The Hartree–Fock weight in benzonitrile, from energy moments

Benzonitrile, C₇H₅N, is the planar ring C(CN)–CH–CH–CH–CH–CH, numbered 1 to 6 in that order, with C7–N8 on C1. The ring atoms lie on a circle in the yz plane, with z pointing from its centre to C1 and numbers increasing from +z towards +y, and outside bonds are radial. Its bonds, and their symmetric copies, are C1–C2 = 1.41, C2–C3 = 1.40, C3–C4 = 1.40, C1–C7 = 1.44, C7–N8 = 1.16 and C–H = 1.09 Å. Ĥ is the Coulomb Hamiltonian of 8 π electrons (46 more are frozen) in 8 orbitals: π₁² π₂² π₃² π₄² of Hartree–Fock (RHF) in cc-pVDZ, and the 4 virtual π combinations closest to the STO-3G space. Its rounded integrals define a finite-basis problem, not the continuum one. Energies are in mEh, with totals counted from E(RHF) = −322.461 Eh. The Fock levels are π₁ −548 (24% on C1), π₂ −478 (34% on N8), π₃ −362, π₄ −355 (29% on C1), π₅ 165 (26% on C4), π₆ 212, π₇ 349 (31% on C7) and π₈ 465 (23% on C1). Percentages are uncertified weights of orbitals on atoms and, below, of vectors in excitations i → a of the RHF determinant (only the largest are listed).

ψ is the lowest of 924 ¹A₁ states (in C₂v), with energy E₀. Bound w = |⟨Φ|ψ⟩|², for the RHF determinant Φ, from its Lanczos coefficients a_k (diagonal) and b_k, which encode its energy moments, and a sharp floor under the second level. Bounds are rounded outwards. Widths are taken from the printed bounds; other table entries, intermediate steps and diagnostics use unrounded values.

As exceptions, (V/D)², the share of the variance and the share of the slack come from the printed numbers.

The second ¹A₁ level (20% π₂ → π₅), rounded down, is β = 257. A verified Cholesky factorization of Ĥ − β plus a rank-one term proves that only ψ lies below it (this step needs the whole matrix, and is not timed below). So w is Φ's whole weight below 257. These are the heaviest excitations in ψ, each with the norm V and mean energy D of its part of ĤΦ, and the first-order weight (V/D)² (all uncertified):
excitation | coupling V | energy D | (V/D)² | weight in ψ
π₃ π₄ → π₅ π₆ | 85 | 719 | 0.014 | 0.019
π₃² → π₆² | 80 | 661 | 0.015 | 0.016
π₄² → π₅² | 61 | 607 | 0.010 | 0.013
π₂ π₄ → π₅ π₇ | 66 | 980 | 0.0045 | 0.0089
π₁ π₄ → π₅ π₈ | 70 | 1185 | 0.0035 | 0.0077

Their V² make up 35% of the variance, b₁² = 273.91². With a₁ = 0, Cantelli's inequality gives w ≥ 257²/(257² + 273.91²) ≈ 0.468. Next, a₂ = 873.93, so the Ritz values are 436.965 ∓ √(436.965² + 273.91²) = −78.75 and 952.68. As E₀ is below the first, averaging (Ĥ − 952.68)² in Φ gives w ≤ (273.91² + 952.68²)/1031.43² ≈ 0.924 (Gauss). For the other side, the pivots of the Lanczos matrix minus β start from d₁ = −257, with d₂ = 873.93 − 257 + 273.91²/257 = 908.9. Closing the chain with a* = β + b₂²/d₂ = 257 + 428.98²/908.9 = 459.5 makes β an eigenvalue, with the levels −112.8, 257 and 1189.2 (Gauss–Radau) and the lowest eigenvector (1, −0.4118, 0.3087). No spectrum with these moments has less weight below β (Chebyshev–Markov–Stieltjes), so w ≥ 1/(1 + 0.4118² + 0.3087²) ≈ 0.790.

Repeating this for 8 steps (10 ms to find a_k and b_k), the lowest levels also enclose E₀ (Lehmann, Ritz). The last column uses the uncertified w = 0.8802:
k | a_k | b_k | d_k | a* | E₀ ≥ | E₀ ≤ | w ≥ | w ≤ | width/(1 − w)
1 | 0 | 274 | −257 | −35 | −292.0 | 0 | 0.468 | 1 | 4.4
2 | 874 | 429 | 909 | 459 | −112.8 | −78.7 | 0.790 | 0.924 | 1.1
3 | 1391 | 685 | 931 | 761 | −96.8 | −89.4 | 0.856 | 0.897 | 0.34
4 | 1657 | 786 | 896 | 947 | −94.1 | −92.1 | 0.871 | 0.886 | 0.13
5 | 2137 | 911 | 1190 | 954 | −93.30 | −92.76 | 0.8774 | 0.8818 | 0.037
6 | 2223 | 795 | 1269 | 755 | −93.05 | −92.93 | 0.8795 | 0.8807 | 0.010
7 | 1856 | 852 | 1101 | 916 | −92.998 | −92.968 | 0.88005 | 0.88037 | 0.0027
8 | 1829 | 979 | 913 | 1306 | −92.9889 | −92.9794 | 0.88014 | 0.88027 | 0.0011

At k = 3, 59% of the slack is in the lower bound, whose spectrum puts 0.076 at 257. The true second level has 6.4×10⁻⁵, and the heaviest excited levels have 0.013 at 417 (19% π₃ π₄ → π₅ π₆), 0.026 at 434 (17% π₄² → π₅²) and 0.012 at 459 (8.4% π₂ π₃ → π₆ π₇), uncertified. Lowering β to 82 or −23 would leave w ≥ 0.776 or 0.469. Knowing E₀ = −92.99 would give Eckart's w ≥ 257/349.99 ≈ 0.734, and Gordon's w ≤ 1/(1 + (92.99/273.91)²) ≈ 0.897, and then [0.863, 0.884] at k = 2, [0.8763, 0.8810] at k = 3 and [0.8791, 0.8804] at k = 4.